Two spin-½ fermions in a box with a barrier, in one dimension

Two spin-½ fermions (ħ = m = 1) move in the continuum between hard walls at x = ±2, in the potential v(x) = 0.5χ[−1, 0] + 2χ[0, 1], where χ is 1 on its interval and 0 elsewhere. They have the Rydberg-dressed repulsion w(r) = 2/[1 + (r/2)⁶]. E is the lowest singlet, and E′ the lowest triplet.

Bounds, including those on w and one-particle levels, are rounded outwards (lower ones down, upper ones up). Tabulated gaps come from the printed numbers.

The lowest one-particle levels are:
orbital | free wavenumber | energy to first order in v | certified at least
1 | (1/4)π | 0.308 + 1.023 | 1.046
2 | (1/2)π | 1.234 + 0.625 | 1.918
3 | (3/4)π | 2.776 + 0.492 | 3.284
4 | π | 4.935 + 0.625 | 5.672
Dropping w gives E ≥ 2 × 1.046 = 2.092, and w ≥ w(4) ≥ 0.030 raises that to 2.122.

A preliminary trial state gives E ≤ 3.82. Bazley's inequality w ≥ P[P(w + c)⁻¹P]⁻¹P − c holds for any projection P and shift c > 0. If P keeps the orbital products with energy under the cutoff 3.82 + c, all others stay at or above 3.82, and a finite matrix gives the bound. For the orbitals (1,1) alone, ⟨w⟩ ≈ 1.899 would become 1/0.2586 − 2 ≈ 1.867 at c = 2. The cutoff 5.82 keeps five singlets and gives 3.806. The final trial state's main configurations in the first eight orbitals have these uncertified weights.
orbitals | energy | in that matrix's lowest state | in the final trial state
(1,1) | 2 × 1.046 = 2.092 | 0.6764 | 0.6897
(1,2) | 1.046 + 1.918 = 2.964 | 0.2437 | 0.2323
(2,2) | 2 × 1.918 = 3.836 | 0.0466 | 0.0437
(1,3) | 1.046 + 3.284 = 4.330 | 0.0270 | 0.0248
(2,3) | 1.918 + 3.284 = 5.202 | 0.0062 | 0.0058
(3,3) | 2 × 3.284 = 6.568 | left out | 0.0015
(2,4) | 1.918 + 5.672 = 7.590 | left out | 0.0013
all others | – | 0.0001 | 0.0009

Rayleigh–Ritz gives upper bounds, and gaps are relative to w's effect, 1.72.
c | cutoff | states | lower | upper | gap | time
2 | 5.82 | 5 | 3.806 | 3.833 | 1.6% | 40 ms
10 | 13.82 | 15 | 3.81557 | 3.81597 | 0.023% | 40 ms
30 | 33.82 | 40 | 3.815666 | 3.815723 | 0.0033% | 50 ms
At the fixed cutoff 13.82, c = 0.5 gives 3.81362, c = 5 gives 3.81530, c = 10 gives 3.81557 and c = 11 gives only the omitted states' 13.82 − 11 = 2.82. Altogether 3.815666 ≤ E ≤ 3.815723. Even without w, the enclosures of the orbital energies would leave a gap of 3.2×10⁻⁵.

The same method encloses the other state.
state | bound without w | main orbitals and weight | lower | upper | minus E
lowest triplet | 2.964 | (1,2), 94% | 4.011230 | 4.011296 | [0.195507, 0.195630]

Other repulsions give:
w | E | E′ − E
0.2/[1 + (r/2)⁶] | [2.28280, 2.28284] | [0.80123, 0.80134]
0.5/[1 + (r/2)⁶] | [2.56356, 2.56361] | [0.69213, 0.69225]
1/[1 + (r/2)⁶] | [3.01867, 3.01872] | [0.50729, 0.50742]
3/[1 + (r/2)⁶] | [4.37075, 4.37082] | [0.06218, 0.06232]